Relaxation rate of a facilitated spin chain

In equilibrium the sites of an infinite chain independently hold 0 or 1, with probabilities 2/3 and 1/3. Site i is redrawn at rate 1 if at least one of the sets {i + 1, i + 2}, {i + 1, i + 3} and {i + 2, i + 3} holds only 1's, and is frozen otherwise. Bound the generator's gap Δ.

All bounds are rounded outwards (lower ones down, upper ones up).

Minus the generator is H = Σhᵢ, where hᵢ = g(1 − average over site i), and the rate g depends on the context, which is written with a dot for that site. A site with 111 on its right is always mobile, so that string can spread to free any site, and only constants are invariant.

On 2 free sites (in parentheses) between fixed ones, the nonzero blocks of H are
(00,01,10,11)011 (and 1 more with this spectrum): [[1,−1,0,0], [−2,3,0,−1], [0,0,1,−1], [0,−2,−2,4]]/3, characteristic polynomial x(x − 1)(3x² − 6x + 1), eigenvalues 0, (3 − √6)/3, 1, (3 + √6)/3
(00,01,10,11)110 (and 1 more with this spectrum): [[2,−1,−1,0], [−2,3,0,−1], [−2,0,3,−1], [0,−2,−2,4]]/3, eigenvalues 0, 1 (×2), 2
(01,11)010 (and 1 more with this spectrum): [[1,−1], [−2,2]]/3, eigenvalues 0, 1

On 3 free sites, the slowest blocks of H are
(000,001,010,011,100,101,110,111)011: [[1,−1,0,0,0,0,0,0], [−2,3,0,−1,0,0,0,0], [0,0,1,−1,0,0,0,0], [0,−2,−2,5,0,0,0,−1], [0,0,0,0,1,−1,0,0], [0,0,0,0,−2,3,0,−1], [0,0,0,0,0,0,1,−1], [0,0,0,−2,0,−2,−2,6]]/3, characteristic polynomial x(x − 1)(3x² − 6x + 1)(27x⁴ − 108x³ + 108x² − 24x + 1), eigenvalues 0, 0.0542, (3 − √6)/3, 0.235, 1, …
(000,001,010,011,100,101,110,111)101: [[1,−1,0,0,0,0,0,0], [−2,4,0,−1,0,−1,0,0], [0,0,2,−1,0,0,−1,0], [0,−2,−2,5,0,0,0,−1], [0,0,0,0,1,−1,0,0], [0,−2,0,0,−2,5,0,−1], [0,0,−2,0,0,0,3,−1], [0,0,0,−2,0,−2,−2,6]]/3, characteristic polynomial x(x − 1)(3x² − 6x + 1)(27x⁴ − 162x³ + 315x² − 216x + 32), eigenvalues 0, (3 − √6)/3, 0.201, 1, 1.12, …
(001,011,101,111)010: [[1,−1,0,0], [−2,3,0,−1], [0,0,1,−1], [0,−2,−2,4]]/3, characteristic polynomial x(x − 1)(3x² − 6x + 1), eigenvalues 0, (3 − √6)/3, 1, (3 + √6)/3

Upper bounds. A test function Σₓe^(ikx)uₓ gives Δ ≤ f/S, its Dirichlet form over its variance, per site. Below, [w] is 1 where the string w occurs and 0 elsewhere. For u = [000000] at k = 0, f sums probability × rate × |change|² over one direction of each move that contributes: 00000(1→0)011 64/19683 × 2/3 × 4; 00000(1→0)101 64/19683 × 2/3 × 1; 00000(1→0)11 32/6561 × 2/3 × 1; 10000(1→0)011 32/19683 × 2/3 × 1. S is the Fourier sum of the covariances at all distances, and both come from unrounded values. The best few distinct bounds from each length of string, with k the best multiple of π/2 or π/3 for each u:
u | mean | covariance at distance 0, 1, … | k | S | f | Δ ≤
[0] | 2/3 | 2/9 | 0 | 2/9 | 14/243 | 7/27
[00] | 4/9 | 20/81, 8/81 | 0 | 4/9 | 56/729 | 14/81
[10] | 2/9 | 14/81, −4/81 | π | 22/81 | 34/729 | 17/99
[000] | 8/27 | 152/729, 80/729, 32/729 | 0 | 376/729 | 112/2187 | 14/141
[100] | 4/27 | 92/729, −16/729, −16/729 | π/2 | 124/729 | 40/2187 | 10/93
[0000] | 16/81 | 1040/6561, 608/6561, 320/6561, 128/6561 | 0 | 3152/6561 | 224/6561 | 14/197
[00000] | 32/243 | 0.114, 0.0704, 0.0412, 0.0217, … | 0 | 7840/19683 | 448/19683 | 2/35
[000000] | 64/729 | 0.0801, 0.0508, 0.0313, 0.0183, … | 0 | 0.308 | 896/59049 | 0.0493
Optimizing u on 2, 3, 7, 9 sites (2, 4, 64, 256 parameters, 0.3 s) gives Δ ≤ 0.171, 0.0883, 0.0286, 0.0200.

Lower bounds. Let εₘ be the least nonzero level of m consecutive terms with the worst fixed boundary. Terms more than 3 apart commute, so their products are ≥ 0, and ‖h‖ ≤ 1. Squaring the block and adding its translates, as Knabe did, then gives Δ ≥ (mεₘ − 3²)/(m − 3), which no length below makes positive. More flexibly, a semidefinite program makes Σᵢⱼhᵢhⱼ/(m − |i − j|) − γΣhᵢ/m + Y⊗1 − 1⊗Y ≥ 0 on the block, where Y acts on the excited states of m − 1 terms, within each class of strings that they connect. Over all translates Y cancels and only distant products are missing, so H² ≥ γH and Δ ≥ γ.
m | largest matrix | εₘ ≥ | that boundary | unknowns in Y | γ | seconds
4 | 16 | 0.0541 | …011 | 127 | fails (≈ −0.72) | 0.03
5 | 32 | 0.0354 | …011 | 559 | fails (≈ −0.42) | 0.1
6 | 64 | 0.0268 | …011 | 2345 | fails (≈ −0.19) | 4
7 | 128 | 0.0240 | …011 | – | not run | 0.04
8 | 256 | 0.0203 | …011 | – | not run | 0.1

So Δ ≤ 0.0200, and none of these lower bounds is positive.